A one-dimensional cluster A₃BC with contact forces

The real line holds three bosons A of mass 1, one particle B of mass 9 and one particle C of mass 1. H = Σpᵢ²/2mᵢ + Σgᵢⱼδ(xᵢ − xⱼ) over ten pairs (ħ = 1), where g(AA) = −2, g(AB) = −2, g(AC) = −2 and g(BC) = −1. Is A₃BC stable, and where is the bottom E of its spectrum?

Decimal bounds, including those on the margin of stability, are rounded outwards (lower ones down, upper ones up). Percentages come from the printed bounds.

A pair of reduced mass μ has the cusp exp(−κ|x|), with κ = −μg: κ(AA) = 2 × 1/2 = 1, κ(AB) = 2 × 9/10 = 9/5, κ(AC) = 2 × 1/2 = 1 and κ(BC) = 1 × 9/10 = 9/10. So A₂ is bound at −½ × 1 × 2 = −1, AB is bound at −½ × 9/5 × 2 = −9/5, AC is bound at −½ × 1 × 2 = −1 and BC is bound at −½ × 9/10 × 1 = −9/20.

Hall–Post: the internal kinetic energy is the sum of the pairs' relative ones with weights (mᵢ + mⱼ)/13, and each weight divides that pair's energy. That gives E ≥ −3 × 1/(2/13) − 3 × (9/5)/(10/13) − 3 × 1/(2/13) − (9/20)/(10/13) = −9321/200 = −46.6050.

Barta: E is at least the least Hψ/ψ of any positive ψ. The product ψ of the ten cusps cancels every δ, and decays in each gap at the rate a = Σκ of the pairs spanning it. With vᵢ = −∂ᵢ ln ψ/mᵢ, the ten orderings up to reflection have
ordering | a | v | Hψ/ψ = −Σ½mv² | probability
AAABC | 24/5, 38/5, 42/5, 39/10 | −24/5, −14/5, −4/5, 1/2, 39/10 | −2449/100 | 0.1047
AAACB | 24/5, 38/5, 42/5, 63/10 | −24/5, −14/5, −4/5, 21/10, 7/10 | −2017/100 | 0.0648
AABAC | 24/5, 38/5, 67/10, 39/10 | −24/5, −14/5, 1/10, 14/5, 39/10 | −2701/100 | 0.1313
AABCA | 24/5, 38/5, 67/10, 24/5 | −24/5, −14/5, 1/10, 19/10, 24/5 | −2881/100 | 0.1066
AACAB | 24/5, 38/5, 15/2, 63/10 | −24/5, −14/5, 1/10, 6/5, 7/10 | −1837/100 | 0.0726
AACBA | 24/5, 38/5, 15/2, 24/5 | −24/5, −14/5, 1/10, 3/10, 24/5 | −2737/100 | 0.0953
ABAAC | 24/5, 15/2, 67/10, 39/10 | −24/5, −3/10, 4/5, 14/5, 39/10 | −2377/100 | 0.1330
ABACA | 24/5, 15/2, 67/10, 24/5 | −24/5, −3/10, 4/5, 19/10, 24/5 | −2557/100 | 0.1081
ACAAB | 24/5, 67/10, 15/2, 63/10 | −24/5, −19/10, −4/5, 6/5, 7/10 | −1657/100 | 0.0823
BAAAC | 63/10, 15/2, 67/10, 39/10 | −7/10, −6/5, 4/5, 14/5, 39/10 | −1477/100 | 0.1013
The least value, in AABCA, proves E ≥ −2881/100 = −28.8100. The probabilities go as 1/Πa, and averaging with their unrounded values gives E ≤ −23.2154.

The v need not be a gradient. Squaring ∂ᵢ + mᵢvᵢ proves E ≥ −max Σ½mv² whenever the separation speeds of two neighbours, before and after their exchange, add up to at least −2g: 4 for AA, 4 for AB, 4 for AC and 2 for BC. The optimum rounds to this, with v reversed and negated in mirror images.
ordering | v | Σ½mv²
AAABC | −4.9, −2.9, −0.9, 0.6, 3.35 | 23.84625
AAACB | −5.17, −3.17, −1.17, 1.62, 0.87 | 23.7916
AABAC | −4.47, −2.47, 0.06, 2.56, 3.87 | 23.82235
AABCA | −4.45, −2.45, 0.09, 1.67, 4.36 | 23.8382
AACAB | −5.27, −3.27, −0.68, 0.53, 0.97 | 23.8386
AACBA | −4.78, −2.78, −0.02, 0.4, 3.96 | 23.8494
ABAAC | −4.04, −0.48, 0.99, 2.99, 4.4 | 23.8377
ABACA | −4.03, −0.45, 1.01, 2.25, 4.84 | 23.7858
ACAAB | −5.32, −2.83, −1.42, 0.58, 1 | 23.83205
BAAAC | −1.02, −0.58, 1.42, 3.42, 4.93 | 23.85885
In AABAC, for instance, AA has 2 × 2 = 4, AB has 2.53 + 1.47 = 4 with ABAAC, BA has 2.5 + 1.5 = 4 with AAABC and AC has 1.31 + 2.69 = 4 with AABCA. Hence E ≥ −23.85885.

For an upper bound, let the rate in a gap depend freely on the two groups that it separates: a = 4.6 for A–A₂BC, 7.5 for B–A₃C, 4 for C–A₃B, 7.5 for A₂–ABC, 8 for AB–A₂C, 6.8 for AC–A₂B and 8.7 for BC–A₃.
ordering | probability, rounded to sum to 1 | v | Σ½mv² | contacts Σga
AAABC | 0.1103 | −4.6, −2.9, −1.2, 47/90, 4 | 24.73 | −9.2 − 15 − 17.4 − 4 = −45.6
AAACB | 0.0588 | −4.6, −2.9, −1.2, 1.2, 5/6 | 19.35 | −9.2 − 15 − 17.4 − 7.5 = −49.1
AABAC | 0.1411 | −4.6, −2.9, 7/90, 2.8, 4 | 26.73 | −9.2 − 15 − 13.6 − 8 = −45.8
AABCA | 0.1227 | −4.6, −2.9, 7/90, 2.2, 4.6 | 27.81 | −9.2 − 15 − 6.8 − 9.2 = −40.2
AACAB | 0.0639 | −4.6, −2.9, −0.5, 0.5, 5/6 | 18.16 | −9.2 − 15 − 16 − 15 = −55.2
AACBA | 0.1043 | −4.6, −2.9, −0.5, 17/45, 4.6 | 26.13 | −9.2 − 15 − 8 − 9.2 = −41.4
ABAAC | 0.1323 | −4.6, −17/45, 1.2, 2.8, 4 | 23.86 | −9.2 − 16 − 13.6 − 8 = −46.8
ABACA | 0.1150 | −4.6, −17/45, 1.2, 2.2, 4.6 | 24.94 | −9.2 − 16 − 13.6 − 9.2 = −48
ACAAB | 0.0705 | −4.6, −2.2, −1.2, 0.5, 5/6 | 16.97 | −9.2 − 13.6 − 16 − 15 = −53.8
BAAAC | 0.0811 | −5/6, −0.5, 1.2, 2.8, 4 | 15.89 | −15 − 16 − 13.6 − 8 = −52.6
The unrounded entries give E ≤ −23.4830, and sums of 3, 8 and 24 such functions, with identical particles told apart and then symmetrized, give −23.5483, −23.6081 and −23.6477 (3.1 s).

Against E ≤ −23.6477, relative gaps are 97% for Hall–Post, 22% for Barta and 0.77% for the unrounded v, whose bound is −23.8301 (20 ms). Uncertified, the optimum's multipliers (and the trial state) give probability 0.160 (0.150) to AABAC, 0.133 (0.133) to ABAAC and 0.142 (0.130) to AABCA, the trial state's three likeliest orderings, while ⟨δ⟩ is 2.30 (2.26) for AA, 3.06 (3.03) for AB, 2.17 (2.15) for AC and 2.50 (2.53) for BC.

The same bound on the fragments gives thresholds of at least −14.1250 for C + A₃B, at least −11.7742 for A + A₂BC, −10 for B + A₃C, at least −7.1753 for AC + A₂B, −29/5 for AB + A₂C, at least −5.3088 for A₂ + ABC and −89/20 for BC + A₃. So A₃BC is stable, by at least 9.5227, or about 40% of |E|.